A conformal image of the disc, of degree 7

The region is the image of |z| < 1 under f = z + 3z²/8 + z³/4 + 3z⁴/16 + 3z⁵/20 + z⁶/24 + z⁷/28. Bound the lowest eigenvalue λ of the continuum −∇² with a hard wall.

Bounds are rounded outwards (lower ones down, upper ones up). Gaps and percentages come from the printed bounds.

Here f′ = 1 + 3z/4 + 3z²/4 + 3z³/4 + 3z⁴/4 + z⁵/4 + z⁶/4. As (1 − z)f′ = 1 − z/4 − z⁵/2 − z⁷/4 has a positive real part, f is close-to-convex and so one-to-one (Kaplan). Pulled back to the disc, with z = r exp(iθ), the problem is −∇²ψ = λ|f′|²ψ. The area is π(1 + 9/32 + 3/16 + 9/64 + 9/80 + 1/96 + 1/112) ≤ 1.74123π, so with j = 2.4048255…, Faber–Krahn gives λ ≥ j²/1.74123 ≥ 3.321. The trial state 1 − r² gives λ ≤ 1/(1/6 + 3/128 + 3/320 + 3/640 + 3/1120 + 1/5376 + 1/8064) ≤ 4.828. The torsion function solves −∇²w₁ = |f′|² term by term:

source | term of w₁ | ∫source×w₁/π
1 | (1 − r²)/4 | 265/1536
9r²/16 | 9(1 − r⁴)/256 | 0.033957
9r⁴/16 | (1 − r⁶)/64 | 0.017517
9r⁶/16 | 9(1 − r⁸)/1024 | 0.010743
9r⁸/16 | 9(1 − r¹⁰)/1600 | 0.007280
r¹⁰/16 | (1 − r¹²)/2304 | 0.000585
r¹²/16 | (1 − r¹⁴)/3136 | 0.000443
3r/2 × cos θ | 3(r − r³)/16 × cos θ | 0.042062
9r³/8 × cos θ | 3(r − r⁵)/64 × cos θ | 0.016468
9r⁵/8 × cos θ | 3(r − r⁷)/128 × cos θ | 0.010179
9r⁷/8 × cos θ | 9(r − r⁹)/640 × cos θ | 0.006936
3r⁹/8 × cos θ | (r − r¹¹)/320 × cos θ | 0.001679
r¹¹/8 × cos θ | (r − r¹³)/1344 × cos θ | 0.000425
3r²/2 × cos 2θ | (r² − r⁴)/8 × cos 2θ | 15/1024
9r⁴/8 × cos 2θ | 9(r² − r⁶)/256 × cos 2θ | 0.006778
9r⁶/8 × cos 2θ | 3(r² − r⁸)/160 × cos 2θ | 0.004611
3r⁸/8 × cos 2θ | (r² − r¹⁰)/256 × cos 2θ | 0.001115
3r¹⁰/8 × cos 2θ | 3(r² − r¹²)/1120 × cos 2θ | 0.000846
3r³/2 × cos 3θ | 3(r³ − r⁵)/32 × cos 3θ | 0.006006
9r⁵/8 × cos 3θ | 9(r³ − r⁷)/320 × cos 3θ | 0.003049
3r⁷/8 × cos 3θ | (r³ − r⁹)/192 × cos 3θ | 0.000734
3r⁹/8 × cos 3θ | 3(r³ − r¹¹)/896 × cos 3θ | 0.000556
3r⁴/2 × cos 4θ | 3(r⁴ − r⁶)/40 × cos 4θ | 0.002461
3r⁶/8 × cos 4θ | (r⁴ − r⁸)/128 × cos 4θ | 0.000442
3r⁸/8 × cos 4θ | (r⁴ − r¹⁰)/224 × cos 4θ | 0.000333
r⁵/2 × cos 5θ | (r⁵ − r⁷)/48 × cos 5θ | 0.000194
3r⁷/8 × cos 5θ | 3(r⁵ − r⁹)/448 × cos 5θ | 0.000110
r⁶/2 × cos 6θ | (r⁶ − r⁸)/56 × cos 6θ | 0.000080

The last column adds up to m₁ ≤ 0.36277. The disc with the same torsional rigidity πm₁ has a lower level (Kohler-Jobin), so λ ≥ j²/√(8m₁) ≥ 3.3947. Iterate −∇²wₙ₊₁ = |f′|²wₙ exactly, with mₙ = ∫|f′|²wₙ/π and m₀ = area/π. Then wₙ has the energy m₂ₙ₋₁/m₂ₙ, an upper bound, and the variance m₂ₙ₋₂/m₂ₙ − (m₂ₙ₋₁/m₂ₙ)². From below, Payne–Rayner's (∫ψ)² ≥ (4π/λ)∫ψ² gives λ²ⁿ⁺¹ ≥ 4/m₂ₙ, and Temple can use λ₂ ≥ 6.64, twice Faber–Krahn's bound (Krahn–Szegő).

n | m₂ₙ₋₁ | m₂ₙ | variance | Payne–Rayner | Temple | upper | Temple's gap/upper | time so far
1 | 0.3627645 | 0.1015187 | 4.383 | 3.4028 | 2.144 | 3.574 | 40% | 4 ms
2 | 0.02935163 | 0.008532979 | 0.065 | 3.4213 | 3.419 | 3.440 | 0.61% | 30 ms
3 | 0.002483257 | 0.0007228253 | 0.002465 | 3.4254 | 3.43471 | 3.435488 | 0.023% | 0.1 s

The best mixtures of the first two, three and four iterates put λ in [3.4262, 3.4361], [3.435261, 3.435303] and [3.435295, 3.435297]. Against the last upper bound, Faber–Krahn is 3.3% too low, and Kohler-Jobin 1.2%.